Three spin-½ fermions on a ring with a barrier

Three spin-½ fermions (ħ = m = 1) move in the continuum on a ring of circumference 12, with −6 ≤ x ≤ 6, in the potential v(x) = 0.2χ[−0.25, 0.25], where χ is 1 on its interval and 0 elsewhere. They have the Rydberg-dressed repulsion w(r) = 1/[1 + (r/2)⁶] along the chord r = (12/π)|sin(πΔx/12)|. E is the lowest doublet without flux. What does a flux Φ of half a quantum do?

Bounds, including those on w and one-particle levels, are rounded outwards (lower ones down, upper ones up). Gaps come from the printed numbers.

The lowest one-particle levels are:
Φ | orbital | free wavenumber | energy to first order in v | certified at least
0 | 1 | 0 | 0 + 0.008 | 0.006
0 | 2, 3 | ±(1/6)π | 0.137 + 0.008 ± 0.008 | 0.137, 0.153
0 | 4, 5 | ±(1/3)π | 0.548 + 0.008 ± 0.008 | 0.548, 0.564
½ | 1, 2 | ±(1/12)π | 0.034 + 0.008 ± 0.008 | 0.034, 0.049
½ | 3, 4 | ±(1/4)π | 0.308 + 0.008 ± 0.008 | 0.308, 0.324
Dropping w gives E ≥ 2 × 0.006 + 0.137 = 0.149, and w ≥ w(12/π) ≥ 0.020 for each of three pairs raises that to 0.209.

A preliminary trial state gives E ≤ 0.76. Bazley's inequality w ≥ P[P(w + c)⁻¹P]⁻¹P − c holds for any projection P and shift c > 0. If P keeps the orbital products with energy under the cutoff 0.76 + 3c, all others stay at or above 0.76, and a finite matrix gives the bound. Projected singly, the pairs in the orbitals (1,1,2), even or odd under exchange, would trade means for harmonic means:
pair | number | ⟨w⟩ | 1/⟨1/(w + 0.2)⟩ − 0.2
(1,1) even | 1 | 0.386 | 0.172
(1,2) odd | 1.5 | 0.382 − 0.270 ≈ 0.112 | 0.064
(1,2) even | 0.5 | 0.382 + 0.270 ≈ 0.652 | 0.413
First order is about 0.149 + 0.386 + 1.5 × 0.112 + 0.5 × 0.652 ≈ 1.029. The cutoff 1.36 keeps 40 doublets and gives 0.722. The best trial state's main configurations in the first eight orbitals have these uncertified weights.
orbitals | energy | in that matrix's lowest state | in the best trial state
(1,1,2) | 2 × 0.006 + 0.137 = 0.149 | 0.6318 | 0.6488
(2,3,3) | 0.137 + 2 × 0.153 = 0.443 | 0.1778 | 0.1714
(1,2,5) | 0.006 + 0.137 + 0.564 = 0.707 | 0.0769 | 0.0660
(1,3,4) | 0.006 + 0.153 + 0.548 = 0.707 | 0.0763 | 0.0656
(3,4,5) | 0.153 + 0.548 + 0.564 = 1.265 | 0.0109 | 0.0139
(1,2,3) | 0.006 + 0.137 + 0.153 = 0.296 | 0.0106 | 0.0106
(2,4,4) | 0.137 + 2 × 0.548 = 1.233 | 0.0055 | 0.0044
all others | – | 0.0102 | 0.0193

Rayleigh–Ritz gives upper bounds, and gaps are relative to w's effect, 0.600.
c | cutoff | states | lower | upper | gap | time
0.2 | 1.36 | 40 | 0.722 | 0.770 | 8.0% | 30 ms
0.7 | 2.86 | 128 | 0.7456 | 0.7514 | 0.97% | 40 ms
1.5 | 5.26 | 338 | 0.74872 | 0.74953 | 0.14% | 90 ms
3 | 9.76 | 836 | 0.749227 | 0.749293 | 0.011% | 0.36 s
So 0.749227 ≤ E ≤ 0.749293. The trial state has ⟨Σw⟩ ≈ 0.427 and largest natural occupations 1.460, 0.916, 0.440, 0.091.

The same method encloses the other states.
state | bound without w | main orbitals and weight | lower | upper | minus E
lowest quartet at Φ = 0 | 0.296 | (1,2,3), 94% | 0.7339047 | 0.7339076 | [−0.0153883, −0.0153194]
lowest doublet at Φ = ½ | 0.117 | (1,1,2), 64% | 0.716240 | 0.716306 | [−0.033053, −0.032921]
lowest quartet at Φ = ½ | 0.391 | (1,2,3), 94% | 0.8249528 | 0.8249552 | [0.0756598, 0.0757282]
The flux lowers the ground state by between 0.0175987 and 0.0176676. The ground state is a quartet at Φ = 0 and a doublet at Φ = ½.

Other repulsions give:
w | ground state at Φ = 0 | at Φ = ½ | shift
0.1/[1 + (r/2)⁶] | doublet [0.23491, 0.23492] | doublet [0.20242, 0.20244] | [−0.03250, −0.03247]
0.25/[1 + (r/2)⁶] | doublet [0.34667, 0.34671] | doublet [0.31467, 0.31471] | [−0.03204, −0.03196]
0.5/[1 + (r/2)⁶] | doublet [0.50425, 0.50435] | doublet [0.47207, 0.47218] | [−0.03228, −0.03207]
1.5/[1 + (r/2)⁶] | quartet [0.91217, 0.91222] | doublet [0.91024, 0.91081] | [−0.00198, −0.00136]